Ground-space overlaps and the gap of a 5-state chain with a matrix-product ground state

On an infinite chain with the states |0⟩, |1⟩, |2⟩, |3⟩, |4⟩, Ω has amplitudes ⋯A(s₁)A(s₂)⋯, where
A(0) = [[1,0,0], [0,−1,0], [0,0,2]]
A(1) = [[0,0,1], [−1,0,0], [0,−1,0]]
A(2) = [[0,1,0], [0,0,−1], [−1,0,0]]
A(3) = [[2,0,0], [0,−1,0], [0,0,−1]]
A(4) = [[0,1,0], [0,0,−2], [1,0,0]]
In H = Σhᵢ, each h projects 2 adjacent sites on the kernel of their density matrix in Ω. Bound the bulk gap Δ.

All bounds are rounded outwards (lower ones down, upper ones up). Percentages come from the printed bounds.

The entries of A(s₁)A(s₂) give the 2-site states that occur in Ω:
(1,1): |00⟩ + 2|03⟩ − |12⟩ + |14⟩ − |21⟩ + 2|30⟩ + 4|33⟩ − |41⟩
(1,2): |02⟩ + |04⟩ − |11⟩ − |20⟩ − |23⟩ + 2|32⟩ + 2|34⟩ − |40⟩ − |43⟩
(1,3): |01⟩ + 2|10⟩ − |13⟩ − |22⟩ − 2|24⟩ + 2|31⟩ − |42⟩ − 2|44⟩
(2,1): |01⟩ − |10⟩ − 2|13⟩ + |22⟩ − |24⟩ + |31⟩ + 2|42⟩ − 2|44⟩
(2,2): |00⟩ + |03⟩ − |12⟩ − |14⟩ + |21⟩ + |30⟩ + |33⟩ + 2|41⟩
(2,3): |02⟩ + 2|04⟩ − |11⟩ − 2|20⟩ + |23⟩ + |32⟩ + 2|34⟩ − 4|40⟩ + 2|43⟩
(3,1): −2|02⟩ + 2|04⟩ + |11⟩ − |20⟩ − 2|23⟩ + |32⟩ − |34⟩ + |40⟩ + 2|43⟩
(3,2): −2|01⟩ + |10⟩ + |13⟩ − |22⟩ − |24⟩ + |31⟩ + |42⟩ + |44⟩
(3,3): 4|00⟩ − 2|03⟩ + |12⟩ + 2|14⟩ − |21⟩ − 2|30⟩ + |33⟩ + |41⟩
They span 9 of 25 dimensions. Products of length 2 span all 3×3 matrices and 3 sites have exactly 9 zero-energy states. So on any longer stretch those differ only by their end indices, and Ω is the infinite chain's only one.

Lower bounds. Let εₘ be the least nonzero level of m consecutive terms with open ends. Terms more than 1 apart commute, so their products are ≥ 0, and ‖h‖ ≤ 1. Squaring the block and adding its translates, as Knabe did, then gives Δ ≥ (mεₘ − 1)/(m − 1), which no length below makes positive. A semidefinite program also finds a γ for which H² − γH splits into positive m-term pieces and positive distant products, so Δ ≥ γ.
m | largest matrix | εₘ ≥ | unknowns in the program | γ | seconds
2 | 42 | 0.0728 | 51 | fails (≈ −0.43) | 0.06
3 | 209 | 0.0930 | 2301 | 0.0831 | 7

The transfer map E(X) = ΣA(s)XA(s)ᵀ is [[5,2,1], [1,2,5], [2,1,5]] on X₁₁,X₂₂,X₃₃ and [[−3,−3,−1], [1,−1,−1], [0,−1,0]] on X₁₂,X₂₃,X₃₁ (likewise transposed). From (x − 2)²(x − 8)(x³ + 4x² + 5x − 4)² = 0 its top eigenvalue is λ = 8, with left eigenvector L = diag(13, 7, 16) and right R = diag(1, 1, 1). The next in modulus is 2.728e^(±0.81πi), so the correlation length is 0.929.

Inner products of n-site ground states are entries of Eⁿ, here block by block:
E²: [[29,15,20], [17,11,36], [21,11,32]]; [[6,13,6], [−4,−1,0], [−1,1,1]]
E³: [[200,108,204], [168,92,252], [180,96,236]]; [[−5,−37,−19], [11,13,5], [4,1,0]]
They fix δ = ‖G_XY G_YZ − G_XYZ‖, where G projects on the zero-energy states of adjacent stretches X, Y, Z. Following Fannes, Nachtergaele and Werner, cover the chain by blocks XY of m terms, s = |X| = |Z| sites apart. Each is at least εₘ(1 − G), and those projectors add up to an operator with gap at least 1 − 2δ. Averaging over the s placements gives Δ ≥ (s/m)εₘ(1 − 2δ):
2+1+2 sites: δ ≤ 0.719, no bound
2+2+2 sites: δ ≤ 0.347, Δ ≥ (2/3)·0.0930·0.306 ≥ 0.0189
Nachtergaele's martingale method instead sorts an excitation by the leftmost site Z at which it leaves the ground space. If YZ has n sites and m terms, X is infinite and δ√n < 1, then Δ ≥ εₘ(1 − δ√n)²/m:
∞+2+1 sites: δ ≤ 0.315, δ√3 ≤ 0.546, Δ ≥ 0.0728·0.454²/2 ≥ 0.00750
∞+3+1 sites: δ ≤ 0.116, δ√4 ≤ 0.232, Δ ≥ 0.0930·0.768²/3 ≥ 0.0182

One site has density matrix [[84,0,0,1,0], [0,36,0,0,0], [0,0,36,0,11], [1,0,0,75,0], [0,0,11,0,57]]/288. A single mode Σₓe^(ikx)(Oₓ − ⟨O⟩)Ω is orthogonal to Ω, so Δ is at most its energy f/S, where f and S are the Fourier sums over all x of ⟨O₀†HOₓ⟩ and of the connected Cₓ = ⟨O₀†Oₓ⟩. Cₓ and S come from unrounded values. The 9 best distinct bounds from the |s⟩⟨t|, with k the best multiple of π/2 or π/3 for each O:
O | ⟨O⟩ | C₀, C₁, C₂ | f | k | S | Δ ≤
|0⟩⟨0| | 7/24 | 119/576, 5/144, 13/1152 | 0.28197 + 0.0073330 cos k | 0 | 533/1728 | 0.938
|0⟩⟨3| | 1/288 | 0.260, 0.0534, 0.0205 | 0.3495 + 0.003777 cos k | 0 | 0.4282 | 0.826
|0⟩⟨4| | 0 | 19/96, −37/2304, 169/9216 | 0.228 + 0.0143 cos k | π | 0.275 | 0.778
|3⟩⟨0| | 1/288 | 0.292, 0.0534, 0.0205 | 0.3984 − 0.002811 cos k | 0 | 0.4594 | 0.862
|3⟩⟨2| | 0 | 1/8, −17/768, 1/512 | 0.1329 − 0.01026 cos k | π | 377/2160 | 0.821
|3⟩⟨3| | 25/96 | 0.193, 299/9216, 0.0134 | 0.253 + 0.00325 cos k | 0 | 0.298 | 0.860
|4⟩⟨0| | 0 | 7/24, −37/2304, 169/9216 | 0.314 + 0.0370 cos k | π | 0.369 | 0.751
|4⟩⟨1| | 0 | 1/8, 5/2304, −73/9216 | 0.144 + 0.0346 cos k | 2π/3 | 0.140 | 0.905
|4⟩⟨2| | 11/288 | 0.124, −0.00319, −95/10368 | 0.1477 − 0.03487 cos k | π/3 | 0.1390 | 0.938
Optimizing a plane wave of one tensor that replaces the A's on 1, 2, 3 sites (36, 180, 900 parameters, 7 s) gives Δ ≤ 0.157, 0.144, 0.141 at k = π.

So 0.0831 ≤ Δ ≤ 0.141, a width of 41% of the upper bound. Overlapping blocks reach 13% of the upper bound, and the martingale method 13%.